A particle in a floor plan of 15 rectangles

A B C · · ·
· D E F G H
I J K · L M
N · · · O ·

The columns are 3, 2, 1, 3, 3 and 1 wide, and the rows, from the top, 1, 1, 3 and 2 high. Bound the lowest eigenvalue λ of the continuum −∇² in the lettered region, with ψ = 0 on its walls. Is the five-point finite-difference eigenvalue a bound here?

Bounds are rounded outwards (lower ones down, upper ones up). Gaps and percentages come from the printed bounds.

Enlarging the region lowers λ, so the enclosing 13×7 box gives λ ≥ π²(1/169 + 1/49) ≥ 0.2598. Rounding it into a disc of the same area 58 also lowers it (Faber–Krahn), so λ ≥ 2.4048²π/58 ≥ 0.3132. Along a wall-to-wall chord of length ℓ, the kinetic energy is at least π²/ℓ² per unit probability. Summed over the axis-parallel chords through a point, 1/ℓ² is 1/100 + 1/36 = 17/450 in G; 1/100 + 1/25 = 1/20 in D and E; 1/36 + 1/25 = 61/900 in B, C, I, J and K; 1/100 + 1/16 = 29/400 in H; 1/36 + 1/16 = 13/144 in L; 1/16 + 1/16 = 1/8 in M; and no less in A, F, N and O. So λ ≥ 17π²/450 ≥ 0.3728.

The inscribed 4×4 rectangle GHLM gives λ ≤ π²/8 ≤ 1.234. A better trial state mixes the normalized ground states of two rectangles, each extended by zero: u₁ on GHLM (4×4, level 1.234) and u₂ on GLO (3×6, level 1.371). Where they overlap, (∫uᵢuⱼ, ∫∇uᵢ·∇uⱼ) is (0.722, 0.644) for u₁u₂. These are rounded to the safe side, and ψ = 10u₁ + 7u₂ has ∫ψ² ≥ 250.08 and ∫|∇ψ|² ≤ 280.739, so λ ≤ 1.123.

Hersch's method gives each shared edge its own number p, and adds p∫ψ² over that edge to the energy on one side and −p∫ψ² on the other, which changes nothing in total. Each rectangle then separates into intervals with these Robin coefficients at their ends (∞ at walls), and λ is at least the lowest rectangle's level. The table gives each interval's two coefficients and its ground state, with rounded constants and coordinates measured within the rectangle, and adds up the exact levels, each rounded down.

rectangle | x ends: ground state | y ends: ground state | level ≥
A | (∞, −3): sinh(3.00x) | (∞, ∞): sin(πy) | −9.000 + 9.869 = 0.869
B | (3, 0.4): sin(0.863x + 0.28) | (−0.9, ∞): sin(0.542(1−y)) | 0.743 + 0.294 = 1.037
C | (−0.4, ∞): sin(1.26(1−x)) | (−1.2, ∞): sinh(0.790(1−y)) | 1.598 − 0.625 = 0.973
D | (∞, 0.7): sin(1.07x) | (−0.6, 0.9): sinh(0.467(1−y) + 0.58) | 1.153 − 0.219 = 0.934
E | (−0.7, 3): sin(0.336(1−x) + 0.11) | (0, 1.2): cos(0.918y) | 0.112 + 0.842 = 0.954
F | (−3, 1.1): cosh(3.00(3−x) + 0.38) | (∞, ∞): sin(πy) | −9.001 + 9.869 = 0.868
G | (−1.1, −0.5): cosh(1.11(3−x) − 0.49) | (−0.2, ∞): sin(1.43(1−y)) | −1.227 + 2.050 = 0.823
H | (0.5, ∞): sin(1.84(1−x)) | (−1.7, ∞): sinh(1.55(1−y)) | 3.373 − 2.418 = 0.955
I | (∞, 0): sin(πx/6) | (0.6, ∞): sin(0.749(3−y)) | 0.274 + 0.560 = 0.834
J | (0, 0.8): cos(0.504x) | (∞, 0.6): sin(0.749y) | 0.254 + 0.560 = 0.814
K | (−0.8, ∞): sin(0.759(1−x)) | (∞, 0): sin(πy/6) | 0.576 + 0.274 = 0.850
L | (∞, 0.9): sin(0.804x) | (0.6, 0.2): cos(0.449y − 0.93) | 0.646 + 0.201 = 0.847
M | (−0.9, ∞): sin(0.542(1−x)) | (∞, 1.7): sin(0.887y) | 0.294 + 0.786 = 1.080
N | (∞, ∞): sin(πx/3) | (∞, −0.6): sinh(0.395y) | 1.096 − 0.157 = 0.939
O | (∞, ∞): sin(πx/3) | (∞, −0.6): sinh(0.395y) | 1.096 − 0.157 = 0.939

Hence λ ≥ 0.814, set by J. Subdividing tightens this. Each row below uses the optimal p on its grid for the lower bound, and Rayleigh–Ritz with piecewise biquadratic functions for the upper one. Graded parts grow as 1:3:5:… from both ends.

parts per side | numbers p | functions | lower | upper | gap/upper | time
1 | 17 | 35 | 0.846 | 1.010 | 16% | 9 ms
2 equal | 94 | 189 | 0.909 | 0.995 | 8.6% | 30 ms
4 equal | 428 | 857 | 0.947 | 0.988 | 4.1% | 60 ms
8 equal | 1816 | 3633 | 0.967 | 0.985 | 1.8% | 0.2 s
8 graded | 1816 | 3633 | 0.9737 | 0.9829 | 0.94% | 0.2 s
16 graded | 7472 | 14945 | 0.9799 | 0.9826 | 0.27% | 1.0 s

The certificate's 0.814 closes 72% of the gap between the chords' 0.3728 and the upper bound 0.9826.

On a box, the five-point Laplacian always underestimates λ. On this region it gives, in floating point:

spacing | inner points | eigenvalue | verdict
1/2 | 177 | 1.0040 | too high
1/3 | 439 | 0.9971 | too high
1/4 | 817 | 0.9932 | too high
1/6 | 1921 | 0.9892 | too high
1/8 | 3489 | 0.9872 | too high
1/12 | 8017 | 0.9854 | too high
1/16 | 14401 | 0.9845 | too high

So it is not a lower bound here.